Closed-walk bounds for the Γ-matrix Kitaev model on the doubled CdSO₄ net, K = (3, 2, 1)

Spins 3/2, each with five anticommuting Hermitian matrices Γ that square to 1, sit on the infinite doubled CdSO₄ net (two copies, or layers, joined site by site). Its 3D cell has four sites (A1 to A4), and A1(1,0,0) is A1 shifted by (1,0,0) cells. Each cell's ten bonds form three symmetry classes:
class 1, K₁ = 3: A1–A1(1,0,0), A2–A2(0,1,0), A3–A3(0,1,0), A4–A4(1,0,0) (in a layer, making chains)
class 2, K₂ = 2: A1–A2, A1–A2(0,0,1), A3–A4, A3–A4(0,0,−1) (in a layer, making chains)
class 3, K₃ = 1: A1–A4, A2–A3 (rungs, making dimers)
A site uses a different Γ for each of its bonds in H = Σ K ΓᵢΓⱼ. Bound the ground-state energy per site, e, without assuming a flux sector.

Bounds are rounded outwards (lower ones down, upper ones up), and any percentage after “over” down. Gaps come from the printed bounds.

Kitaev's mapping turns H into free Majorana fermions with conserved bond signs uᵢⱼ = −uⱼᵢ = ±1. For the best signs, e = −⟨|ε|⟩/2, averaged over the eigenvalues ε of Mᵢⱼ = iKuᵢⱼ. Row sums show |ε| ≤ 11. The moments μₙ = ⟨εⁿ⟩ count closed walks, and odd loops cancel against their reverses. Let w₁, w₂, w₃, w₄, w₅, w₆ be the mean product of iu around these loops, from −1 (π flux) to 1:
w₁: A1–A4–A4(1,0,0)–A1(1,0,0), two squares a cell
w₂: A1–A2–A3–A4, two squares a cell
w₃: A1–A2–A2(0,1,0)–A1(0,1,0)–A2(0,1,1)–A2(0,0,1), four hexagons a cell
w₄: A1–A2–A3–A4–A4(1,0,0)–A1(1,0,0), eight hexagons a cell
w₅: A1–A4–A4(1,0,0)–A4(2,0,0)–A1(2,0,0)–A1(1,0,0), two hexagons a cell
w₆: A1–A2–A3–A4–A3(0,0,1)–A2(0,0,1), two hexagons a cell
With ΣK² = 27 at A1,
  μ₂ = 27
  μ₄ = 1263 + 36w₁ + 16w₂
  μ₆ = 69999 + 4752w₁ + 2352w₂ + 1728w₃ + 864w₄ + 486w₅ + 96w₆
  μ₈ = 4229731 + 477504w₁ + 253024w₂ + 294912w₃ + 155520w₄ + 81000w₅ + 18560w₆ + 153800v
where −1 ≤ v ≤ 1 averages the 112 further loops a cell that 8 steps can trace.

Cauchy–Schwarz gives e ≥ −√μ₂/2 ≥ −2.5981. An even polynomial that touches t = |ε| from above at 3 and 8 uses more:
  83520 + 13465t² − 170t⁴ + t⁶ − 63888t = (t − 3)²(t − 8)²(145 + 22t + t²) ≥ 0.
Averaging gives 63888⟨|ε|⟩ ≤ 302364 − 1368w₁ − 368w₂ + 1728w₃ + 864w₄ + 486w₅ + 96w₆, which is at most 307274, at w₁ = −1, w₂ = −1, w₃ = 1, w₄ = 1, w₅ = 1 and w₆ = 1. So e ≥ −13967/5808 > −2.4048.

For a trial sector, take u = 1 along each bond as listed, but −1 on A3–A3(0,1,0), A4–A4(1,0,0), A1(0,1,0)–A1(1,1,0) and A2(0,1,0)–A2(0,2,0), repeated by (1,0,0), (0,2,0) and (0,0,1). Then w₁ = −1, w₂ = −1, w₃ = 1, w₄ = 1, w₅ = 1 and w₆ = 1, and this sector has μ₄ = 1211 and μ₆ = 66069. Hölder's inequality gives e ≤ −√(μ₂³/μ₄)/2 ≤ −2.0157, and polynomials under |ε| of degree 8 and 32 give −2.2335 and −2.3543. An uncertified band sum is −2.3573.

Any even polynomial above |ε| on [0, 11] bounds e from below once every loop is given its worst flux. A linear program picks one of each degree, and Sturm's theorem checks it. The last two columns describe the uncertified optimum, and like the gap they use the loop relations.
degree | loop types | e ≥ | with loop relations | relative gap to −2.3543 | touches at t | w₁, w₂, w₃, w₄
2 | 0 | −2.5981 | −2.5981 | 10% | 5.2 | –
4 | 2 | −2.5020 | −2.5020 | 6.3% | 4.7, 11.0 | −1, −1
6 | 6 | −2.3981 | −2.3981 | 1.9% | 3.4, 7.6 | −1, −1, 1, 1
8 | 22 | −2.3914 | −2.3870 | 1.4% | 3.2, 7.3, 11.0 | −1, −1, 1, 1
10 | 100 | −2.3881 | −2.3704 | 0.68% | 2.7, 6.1, 8.3 | −1, −1, 1, 1
The 1994 loop relations at degree 10 are among the linear inequalities that follow when two loops' signs fix that of a third.

The best lower bound is the table's entry for degree 10 with loop relations, from a separate polynomial that isn't printed. So −2.3704 ≤ e ≤ −2.3543. At degree 10 with the loop relations, w₁ ≥ −0.07 would force e ≥ −2.3540, so over 53% of those squares have π flux; and w₂ ≥ 0.47 would force e ≥ −2.3542, so over 26% of those squares have π flux; and w₃ ≤ −0.25 would force e ≥ −2.3541, so over 37% of those hexagons have zero flux. The 0.0161 between the bounds is too wide for this energy argument to fix the sign of w₂ or w₃. Only w₁, w₂ and w₃ were tested in this way.